One qubit and two modes with transverse and quadrature coupling

With Pauli matrices X, Y, Z and untruncated oscillators a and b, in units of a's quantum,
H = a†a + 2b†b + 0.5X(a + a†) + [0.8iYb† + h.c.].
Bound the ground energy E from below, by sums of squares and by constraints on the ground state's moments.

Bounds are rounded outwards (lower ones down, upper ones up). Gaps and percentages come from the printed numbers, unless stated otherwise.

H is real and commutes with X(−1)^(b†b) and Y(−1)^(a†a). A Ritz state with up to 8 quanta gives E ≤ −0.4971961, which is S ≈ 0.497 below the uncoupled level at 0. Dropping the squares A†A with A = 0.5X + a and 2A†A with A = 0.4iY + b leaves −0.57, so E ≥ −0.5700, a gap of 0.15 S.

Any other squares A†A may be dropped too, if what remains acts on the qubit alone. Letting A combine a, a†, b, b† and qubit operators of the same symmetry gives no real gain. Further terms in A, the best pair first:
Za and Za†: −0.5047, 90% closed (in their place, the pair with Zb would reach about −0.5047).

Pruned and rounded, such a certificate is H = R + Σ Qᵢⱼvᵢ†vⱼ, with Q positive semidefinite and given by its lower triangle:
v = (iY, b, b†, Za, Za†),
Q = [0.462; 0.725, 1.971; −0.075, 0, 0.029; 0.438, 0, −0.168, 0.985; 0.062, 0.168, 0, 0, 0.015].
Expanding reproduces H's terms with oscillators, here up to adjoints:
Xa: 0.438 + 0.062 = 0.5
iYb: −0.725 − 0.075 = −0.8
a†a: 0.985 + 0.015 = 1
b†b: 1.971 + 0.029 = 2
Zab: 0.168 − 0.168 = 0
What remains is R = −0.506, so E ≥ −0.506. This short version closes 88% of the first gap.

Allowing every A that is linear in the oscillators is the same as minimizing ⟨H⟩ over moments of degree 2 with all ⟨A†A⟩ ≥ 0, and gives −0.5047. An eigenstate also has ⟨[H, O]⟩ = 0, which that optimum violates. For example, with shares from unrounded bounds:
[H, iYb] = 0.8 − 2iYb − Zab − Za†b has the mean −0.038. Imposed alone, it closes 6.4% of what is left.
[H, Xa] = −0.5 − Xa − 1.6(Zab − Zb†a) has the mean 0.022. Imposed alone, it closes 2.8% of what is left.
A ground state has ⟨O†[H, O]⟩ ≥ 0 as well, since O cannot lower its energy. The cases that limit the fourth moments are
O = a²: ⟨Xa†²a + 2a†²a²⟩ ≤ 0.
O = ab: ⟨0.8iYa†b†a + 0.5Xa†b†b + 3a†b†ab⟩ ≤ 0.
O = b²: ⟨1.6iYb†²b + 4b†²b²⟩ ≤ 0.

In the table O runs over the products whose commutator fits the degree, and ⟨Oᵢ†[H, Oⱼ]⟩ is a positive matrix.
constraints | moments | lower bound | gap/S | time
degree 2: squares | 8 | −0.5047 | 0.015 | 10 ms
and [H, O] | 8 | −0.5038 | 0.013 | 10 ms
and O†[H, O] | 8 | −0.5038 | 0.013 | 30 ms
degree 4: squares alone | 37 | −0.5047 | 0.015 | 40 ms
and O†[H, O] for O = a², ab, b² | 37 | −0.49735 | 3.1e-4 | 30 ms
and [H, O] | 37 | −0.497282 | 1.7e-4 | 30 ms
and O†[H, O] | 37 | −0.4971984 | 4.6e-6 | 40 ms
Squares of degree 4 alone gain nothing, as their quartic terms cannot cancel. The solver's residuals are bounded with the ground state's ‖aᵏψ‖ ≤ 0.5ᵏ and ‖bᵏψ‖ ≤ 0.4ᵏ, which follow from taking those powers for O. Maximizing ⟨H⟩ under the last row's constraints gives E ≤ −0.497177 with no trial state.

With ⟨H⟩ held below the Ritz bound, the sixth row encloses these moments of the equal mixture of ground states:
moment | first row's optimum (uncertified) | proved
⟨Xa⟩ | −0.387 | [−0.377, −0.374]
⟨iYb⟩ | 0.335 | [0.3227, 0.3236]
⟨a²⟩ | 0.194 | [0.1871, 0.1881]
⟨a†a⟩ | 0.179 | [0.169, 0.172]
⟨b†b⟩ | 0.120 | [0.1117, 0.1127]